Proving the ground-state spin of a seven-site cluster with 12 bonds as a site energy varies

The seven sites have one orbital each, and the 12 bonds are 1–2–…–7, 1–5, 2–7, 3–6, 3–7, 4–7 and 5–7. The Hamiltonian is H = −t Σ hᵢⱼ + U Σ nᵢ↑nᵢ↓, where hᵢⱼ = Σσ (c†ᵢσ cⱼσ + h.c.) hops along a bond. Here t = −1 and U = 6, so energies are in units of |t|.

Let H(λ) be this Hamiltonian with the energy of site 5 raised by λ. E(S) is the finite model's lowest energy with six electrons and total spin S. Which spin is lowest at each point of 1 ≤ λ ≤ 4?

Lower bounds are rounded down, intervals where the spin is proved are rounded inwards, and those that contain a crossing outwards. Percentages come from the printed intervals.

Values on a grid prove nothing in between, but each E is a minimum of functions linear in λ, and so is concave. It therefore lies above the chord through any two lower bounds, between their points, and below the straight line ⟨H(λ)⟩ of any one trial state, whose slope is that state's occupation of the shifted sites. The lower bounds below come from verified Cholesky factorizations (the numbers of multiplets are 490 for S = 0 and 588 for S = 1; 0.9 s in all), and the lines from the lowest state at each point, rounded upwards.

λ | E(0) ≥ | line above E(0) | E(1) ≥ | line above E(1) | other spins ≥
1 | −4.5741 | −5.218 + 0.6441λ | −4.6313 | −5.3209 + 0.6898λ | −3.6512
1.6 | −4.2232 | −5.0629 + 0.5249λ | −4.2491 | −5.182 + 0.5832λ | −3.2788
2 | −4.0290 | −4.9229 + 0.4471λ | −4.0304 | −5.0514 + 0.5106λ | −3.0914
2.05 | −4.0069 | −4.904 + 0.4377λ | −4.0051 | −5.0333 + 0.5017λ | −3.0708
2.5 | −3.8280 | −4.7258 + 0.3592λ | −3.7969 | −4.858 + 0.4245λ | −2.9069
4 | −3.4368 | −4.1718 + 0.1838λ | −3.3175 | −4.2489 + 0.2329λ | −2.5488

The lines above E(0) from λ = 2.5 and 4 meet at λ ≈ 3.1585, at a height of −3.5913. The nearest rival chord, under E(1), is at −3.5864 there and clears both ends too, so S = 0 on that whole interval. Between λ = 2 and 2.05, the chord under E(0) minus the line −5.0514 + 0.5106λ above E(1) goes from 0.0012 to −0.00223, which gives S = 1 from 2 up to 2.017. Between λ = 2.05 and 2, the chord under E(1) minus the line −4.904 + 0.4377λ above E(0) goes from 0.001615 to −0.0018, which gives S = 0 from 2.05 down to 2.027. The points were chosen one at a time, each near the middle of a long stretch that was still open. Using every interval's chords and the lines from its two ends, they decide this much:

point added | proved | share of the range left open
1 and 4 | S = 1 on (1, 1.18); S = 0 on (3.54, 4) | 79%
2 | S = 1 on (1, 1.39) and (1.97, 2); S = 0 on (3.32, 4) | 63%
2.5 | S = 1 on (1, 1.39) and (1.97, 2.01); S = 0 on (2.09, 4) | 22%
1.6 | S = 1 on (1, 2.01); S = 0 on (2.09, 4) | 2.7%
2.05 | S = 1 on (1, 2.017); S = 0 on (2.027, 4) | 0.33%

The triplet and the singlet cross somewhere in 2.017 ≤ λ ≤ 2.027. At λ = 2 their lines' slopes are 0.5106 and 0.4471, so raising λ favours the singlet.